A sum of squares for a Heisenberg magnet on a graph of seven sites and ten bonds

Site i has spin sᵢ and spin vector Sᵢ (ħ = 1). Enclose the lowest eigenvalue E₀ of
  (a) H = 2S₁·S₂ + 2S₁·S₃ + 2S₂·S₃ + 2S₂·S₄ − S₂·S₅ − S₃·S₅ + 2S₃·S₆ − S₄·S₅ − S₅·S₆ + 2S₅·S₇, with all spins 1/2
  (b) H = 3S₁·S₂ + 3S₁·S₃ + 3S₂·S₃ + 3S₂·S₄ + 3S₂·S₅ + 3S₃·S₅ + 3S₃·S₆ + S₄·S₅ + S₅·S₆ + S₅·S₇, with all spins 1/2

Bounds are rounded outwards (lower ones down, upper ones up). Percentages come from the rounded numbers as printed.

(a) The aim is to write the energy as a constant plus squares A†A, whose means cannot be negative. Write [i j] for 4Sᵢ·Sⱼ. For spins ½, [i j]² = 3 − 2[i j] and [i j][j k] + [j k][i j] = 2[i k]. H is unchanged by the site permutation (2 3)(4 6). Average the ground state over the group that this generates, and write ≃ between operators that then have equal means. Let K = 4H ≃ 4[1 2] + 2[2 3] + 4[2 4] − 2[2 5] − 2[4 5] + 2[5 7], and take
  A₁ = [1 3] − 5[1 4] − 3[3 4] − 2[3 6]
    A₁² = 117 + 28[1 3] − 28[3 4] − 56[1 4] − 4[1 6] + 20[1 4][3 6] + 12[4 6] − 8[3 6] ≃ 117 + 28[1 2] − 28[2 6] − 60[1 4] + 20[1 6][2 4] + 12[4 6] − 8[2 4]
  A₂ = 11 + 3[1 3] − [1 4] + [1 6] + 2[2 3] + 3[3 6]
    A₂² = 193 + 54[1 3] − 24[1 4] + 38[1 6] + 36[2 3] + 54[3 6] − 6[3 4] + 12[1 2] − 2[4 6] − 4[1 4][2 3] − 6[1 4][3 6] + 4[1 6][2 3] + 12[2 6] ≃ 193 + 66[1 2] + 14[1 4] + 36[2 3] + 54[2 4] + 6[2 6] − 2[4 6] − 6[1 6][2 4]
  A₃ = 3 − 2[3 5] + [3 6] − 2[5 6]
    A₃² = 36 − 24[3 5] + 12[3 6] − 24[5 6] ≃ 36 − 24[2 5] + 12[2 4] − 24[4 5]
Let W = 2A₁² + 10A₂² + 15A₃², and compare it with the energy term by term:
operator | coefficient in W | in 180K
[1 2] | 2·28 + 10·66 = 716 | 720
[2 3] | 10·36 = 360 | 360
[2 4] | 2·(−8) + 10·54 + 15·12 = 704 | 720
[2 5] | 15·(−24) = −360 | −360
[4 5] | 15·(−24) = −360 | −360
[5 7] | 0 | 360
[2 6] | 2·(−28) + 10·6 = 4 | 0
[1 4] | 2·(−60) + 10·14 = 20 | 0
[1 6][2 4] | 2·20 + 10·(−6) = −20 | 0
[4 6] | 2·12 + 10·(−2) = 4 | 0
1 | 2·117 + 10·193 + 15·36 = 2704 | 0
So 180K ≃ W − 2704 + 4[1 2] + 16[2 4] + 360[5 7] − 4[2 6] − 20[1 4] + 20[1 6][2 4] − 4[4 6]. As ⟨W⟩ ≥ 0 and each bracket is −3 or 1, 4E₀ ≥ (−2704 − 12 − 48 − 1080 − 4 − 20 − 60 − 4)/180 = −983/45 ≥ −21.8445.

For an upper bound, take −a + b − c, where a = (1,2)(3,6)(5,7), b = (2,4)(3,6)(5,7), c = (1,3)(2,4)(5,7) are products of singlets (↑↓ − ↓↑)/√2, with the free spin up. Between two of them, Sᵢ·Sⱼ is −3/4 or 3/4 times the overlap if their bonds link i to j in an odd or even number of steps, and otherwise 0. So
  ⟨a|H|a⟩ = (3/4)(−2 − 2 − 2) = −9/2
  ⟨a|b⟩ = −1/2, ⟨a|H|b⟩ = (−3/8)(−2 − 2 − 2 − 2) = 3
  ⟨a|c⟩ = 1/4, ⟨a|H|c⟩ = (3/16)(−2 − 2 + 2 − 2 − 2 − 2) = −3/2
  ⟨b|H|b⟩ = (3/4)(−2 − 2 − 2) = −9/2
  ⟨b|c⟩ = −1/2, ⟨b|H|c⟩ = (−3/8)(−2 − 2 − 2 − 2) = 3
  ⟨c|H|c⟩ = (3/4)(−2 − 2 − 2) = −9/2
and ⟨H⟩ = [−9/2 − 2·3 + 2·(−3/2) − 9/2 − 2·3 − 9/2]/[1 − 2·(−1/2) + 2·(1/4) + 1 − 2·(−1/2) + 1] = −57/11 ≤ −5.1818.

Hence −5.4612 ≤ E₀ ≤ −5.1818, a gap of 5.4% of the trial energy's depth below the spectrum's mean (at 0). Numerically (uncertified) E₀ ≈ −5.2581, so the lower bound has 73% of the slack.

(b) Average as before. Let K = 4H ≃ 6[1 2] + 3[2 3] + 6[2 4] + 6[2 5] + 2[4 5] + [5 7], and take
  A₁ = 3 + [3 6]
    A₁² = 12 + 4[3 6] ≃ 12 + 4[2 4]
  A₂ = 1 − [2 6]
    A₂² = 4 − 4[2 6]
  A₃ = 10 + 2[1 2] + [2 3] + 2[2 4] + 2[2 5]
    A₃² = 139 + 32[1 2] + 18[2 3] + 32[2 4] + 32[2 5] + 4[1 3] + 8[1 4] + 8[1 5] + 4[3 4] + 4[3 5] + 8[4 5] ≃ 139 + 36[1 2] + 18[2 3] + 32[2 4] + 36[2 5] + 8[1 4] + 8[1 5] + 4[2 6] + 8[4 5]
  A₄ = 2 − [1 4] − [1 5] + [4 5]
    A₄² = 13 − 8[1 4] − 8[1 5] + 4[4 5]
Let W = A₁² + A₂² + A₃² + A₄²:
operator | in W | in 6K
[1 2] | 36 | 36
[2 3] | 18 | 18
[2 4] | 4 + 32 = 36 | 36
[2 5] | 36 | 36
[4 5] | 8 + 4 = 12 | 12
[5 7] | 0 | 6
[2 6] | −4 + 4 = 0 | 0
[1 4] | 8 − 8 = 0 | 0
[1 5] | 8 − 8 = 0 | 0
1 | 12 + 4 + 139 + 13 = 168 | 0
So 6K ≃ W − 168 + 6[5 7]. Thus 4E₀ ≥ (−168 − 18)/6 = −31.

For an upper bound, take −3a + 3b + 2c − 2d, where a = (1,2)(3,6)(5,7), b = (2,4)(3,6)(5,7), c = (1,7)(2,5)(3,6), d = (1,3)(2,4)(6,7). So
  ⟨a|H|a⟩ = (3/4)(−3 − 3 − 1) = −21/4
  ⟨a|b⟩ = −1/2, ⟨a|H|b⟩ = (−3/8)(−3 − 3 − 3 − 1) = 15/4
  ⟨a|c⟩ = −1/2, ⟨a|H|c⟩ = (−3/8)(−3 − 3 − 3 − 1) = 15/4
  ⟨a|d⟩ = 1/8, ⟨a|H|d⟩ = (3/32)(−3 − 3 + 3 − 3 − 3 − 3 − 3 + 1 + 1 − 1) = −21/16
  ⟨b|H|b⟩ = (3/4)(−3 − 3 − 1) = −21/4
  ⟨b|c⟩ = 1/4, ⟨b|H|c⟩ = (3/16)(−3 − 3 − 3 − 3 + 1 − 1) = −9/4
  ⟨b|d⟩ = −1/4, ⟨b|H|d⟩ = (−3/16)(−3 − 3 − 3 − 3 + 1 − 1) = 9/4
  ⟨c|H|c⟩ = (3/4)(−3 − 3) = −9/2
  ⟨c|d⟩ = −1/4, ⟨c|H|d⟩ = (−3/16)(−3 − 3 − 3 − 3 + 1) = 33/16
  ⟨d|H|d⟩ = (3/4)(−3 − 3) = −9/2
and ⟨H⟩ = [9·(−21/4) − 18·(15/4) − 12·(15/4) + 12·(−21/16) + 9·(−21/4) + 12·(−9/4) − 12·(9/4) + 4·(−9/2) − 8·(33/16) + 4·(−9/2)]/[9 − 18·(−1/2) − 12·(−1/2) + 12·(1/8) + 9 + 12·(1/4) − 12·(−1/4) + 4 − 8·(−1/4) + 4] = −1317/202 ≤ −6.5198.

Hence −7.75 ≤ E₀ ≤ −6.5198, a gap of 19% of the trial energy's depth below the spectrum's mean (at 0). Numerically E₀ ≈ −6.9228, so the lower bound has 67% of the slack.